Uncertainty principles compared for a quartic potential with a 1/r⁴ core in three dimensions

(a) A particle in three dimensions has H = −∇² + V with V = r⁴ + 4/r⁴ (ħ²/2m = 1). E₀ is its lowest energy with angular momentum ℓ = 1. Find which inequalities for the kinetic energy T bound E₀, and how well.
(b) As in (a), with V = 2r⁴ + 4/r⁴.
(c) As in (a), with V = 4r⁴ + 4/r⁴.

Bounds are rounded outwards (lower ones down, upper ones up). Gaps and percentages come from the rounded numbers as printed.

(a) Writing ψ = rYf(r), with Y a spherical harmonic, makes f a radial function in 5 dimensions, with ∇²f = f″ + 4f′/r and weight r⁴.

The radial field r^q has divergence (q + 4)r^(q − 1), so Cauchy–Schwarz gives 4T⟨r^(2q)⟩ ≥ (q + 4)²⟨r^(q − 1)⟩². The power means ⟨r^k⟩^(1/k) grow with k.

Hardy, q = −1. T ≥ (9/4)⟨1/r²⟩, so H ≥ U = r⁴ + 9/(4r²) + 4/r⁴, and
  r⁴(U − 137/25) = r⁸ − 137r⁴/25 + 9r²/4 + 4 = r²(r² − 3/2)²(r² + 3) + (81/64)(r² − 16/9)² + 7r⁴/1600 ≥ 0
gives E₀ ≥ 137/25 = 5.48.

Coulomb, q = 0. With s = 1/⟨1/r⟩, T ≥ 4/s², while ⟨r⁴⟩ ≥ s⁴ and ⟨1/r⁴⟩ ≥ 1/s⁴. So ⟨H⟩ ≥ F = s⁴ + 4/s² + 4/s⁴, and
  s⁴(F − 33/5) = s⁸ − 33s⁴/5 + 4s² + 4 = (s² − 5/3)²(s⁴ + 10s²/3 + 67/180) + (49/36)(s² − 31/21)² ≥ 0
gives E₀ ≥ 33/5 = 6.6.

Heisenberg, q = 1. With s = √⟨r²⟩, T ≥ 25/(4s²), while ⟨r⁴⟩ ≥ s⁴ and ⟨1/r⁴⟩ ≥ 1/s⁴. So ⟨H⟩ ≥ F = s⁴ + 25/(4s²) + 4/s⁴, and
  s⁴(F − 443/56) = s⁸ − 443s⁴/56 + 25s²/4 + 4 = (s² − 7/4)²(s⁴ + 7s²/2 + 143/112) + 23/256 ≥ 0
gives E₀ ≥ 443/56 > 7.91.

Upper bound. The mean energy of any trial state is at least E₀. Take f = φ = r³ e^(−3r²/2), so that f′/φ = 3/r − 3r. Averaging over the normalized φ², ⟨rⁿ⁺²⟩/⟨rⁿ⟩ = (n + 11)/6, so ⟨1/r⁴⟩ = 4/7, ⟨1/r²⟩ = 2/3, ⟨r²⟩ = 11/6 and ⟨r⁴⟩ = 143/36. Then
  kinetic = ⟨9r² − 18 + 9/r²⟩ = 33/2 − 18 + 6 = 9/2
  potential = ⟨r⁴ + 4/r⁴⟩ = 143/36 + 16/7 = 1577/252
and E₀ ≤ 9/2 + 1577/252 = 2711/252 < 10.76.

So 7.91 ≤ E₀ ≤ 10.76, a gap of 42% of the height above the bottom of the well (6.72). Numerically (uncertified) E₀ ≈ 10.722. On the same scale the lower bounds 5.48, 6.60 and 7.91 miss it by 78%, 61% and 42%, and the upper by 0.57%.

(b) Hardy, q = −1. T ≥ (9/4)⟨1/r²⟩, so H ≥ U = 2r⁴ + 9/(4r²) + 4/r⁴, and
  r⁴(U − 37/5) = 2r⁸ − 37r⁴/5 + 9r²/4 + 4 = (r² − 5/4)²(2r⁴ + 5r² + 39/40) + (r² − 25/16)² + 9/256 ≥ 0
gives E₀ ≥ 37/5 = 7.4.

Coulomb, q = 0. With s = 1/⟨1/r⟩, T ≥ 4/s², while ⟨r⁴⟩ ≥ s⁴ and ⟨1/r⁴⟩ ≥ 1/s⁴. So ⟨H⟩ ≥ F = 2s⁴ + 4/s² + 4/s⁴, and
  s⁴(F − 35/4) = 2s⁸ − 35s⁴/4 + 4s² + 4 = (s² − 4/3)²(2s⁴ + 16s²/3 + 113/72) + (25/72)(s² − 28/15)² ≥ 0
gives E₀ ≥ 35/4 = 8.75.

Heisenberg, q = 1. With s = √⟨r²⟩, T ≥ 25/(4s²), while ⟨r⁴⟩ ≥ s⁴ and ⟨1/r⁴⟩ ≥ 1/s⁴. So ⟨H⟩ ≥ F = 2s⁴ + 25/(4s²) + 4/s⁴, and
  s⁴(F − 31/3) = 2s⁸ − 31s⁴/3 + 25s²/4 + 4 = s²(s² − 17/12)²(2s² + 17/3) + (41/24)(s² − 3/2)² + s²/432 + 5/32 ≥ 0
gives E₀ ≥ 31/3 > 10.333.

Upper bound. Take f = φ = r³ e^(−7r²/4), so that f′/φ = 3/r − 7r/2. Averaging over the normalized φ², ⟨rⁿ⁺²⟩/⟨rⁿ⟩ = (n + 11)/7, so ⟨1/r⁴⟩ = 7/9, ⟨1/r²⟩ = 7/9, ⟨r²⟩ = 11/7 and ⟨r⁴⟩ = 143/49. Then
  kinetic = ⟨49r²/4 − 21 + 9/r²⟩ = 77/4 − 21 + 7 = 21/4
  potential = ⟨2r⁴ + 4/r⁴⟩ = 286/49 + 28/9 = 3946/441
and E₀ ≤ 21/4 + 3946/441 = 25045/1764 < 14.198.

So 10.333 ≤ E₀ ≤ 14.198, a gap of 45% of the height above the bottom of the well (8.52). Numerically (uncertified) E₀ ≈ 14.1810. On the same scale the lower bounds 7.400, 8.750 and 10.333 miss it by 80%, 64% and 45%, and the upper by 0.20%.

(c) Hardy, q = −1. T ≥ (9/4)⟨1/r²⟩, so H ≥ U = 4r⁴ + 9/(4r²) + 4/r⁴, and
  r⁴(U − 203/20) = 4r⁸ − 203r⁴/20 + 9r²/4 + 4 = r²(r² − 13/12)²(4r² + 26/3) + (59/15)(r² − 145/144)² + 737/62208 ≥ 0
gives E₀ ≥ 203/20 = 10.15.

Coulomb, q = 0. With s = 1/⟨1/r⟩, T ≥ 4/s², while ⟨r⁴⟩ ≥ s⁴ and ⟨1/r⁴⟩ ≥ 1/s⁴. So ⟨H⟩ ≥ F = 4s⁴ + 4/s² + 4/s⁴, and
  s⁴(F − 47/4) = 4s⁸ − 47s⁴/4 + 4s² + 4 = (s² − 9/8)²(4s⁴ + 9s² + 39/16) + (s² − 61/64)² + 27/4096 ≥ 0
gives E₀ ≥ 47/4 = 11.75.

Heisenberg, q = 1. With s = √⟨r²⟩, T ≥ 25/(4s²), while ⟨r⁴⟩ ≥ s⁴ and ⟨1/r⁴⟩ ≥ 1/s⁴. So ⟨H⟩ ≥ F = 4s⁴ + 25/(4s²) + 4/s⁴, and
  s⁴(F − 41/3) = 4s⁸ − 41s⁴/3 + 25s²/4 + 4 = (s² − 7/6)²(4s⁴ + 28s²/3 + 2371/936) + (125/936)(s² − 61/30)² ≥ 0
gives E₀ ≥ 41/3 > 13.66.

Upper bound. Take f = φ = r⁴ e^(−5r²/2), so that f′/φ = 4/r − 5r. Averaging over the normalized φ², ⟨rⁿ⁺²⟩/⟨rⁿ⟩ = (n + 13)/10, so ⟨1/r⁴⟩ = 100/99, ⟨1/r²⟩ = 10/11, ⟨r²⟩ = 13/10 and ⟨r⁴⟩ = 39/20. Then
  kinetic = ⟨25r² − 40 + 16/r²⟩ = 65/2 − 40 + 160/11 = 155/22
  potential = ⟨4r⁴ + 4/r⁴⟩ = 39/5 + 400/99 = 5861/495
and E₀ ≤ 155/22 + 5861/495 = 18697/990 < 18.89.

So 13.66 ≤ E₀ ≤ 18.89, a gap of 48% of the height above the bottom of the well (10.8). Numerically (uncertified) E₀ ≈ 18.821. On the same scale the lower bounds 10.15, 11.75 and 13.66 miss it by 80%, 65% and 48%, and the upper by 0.64%.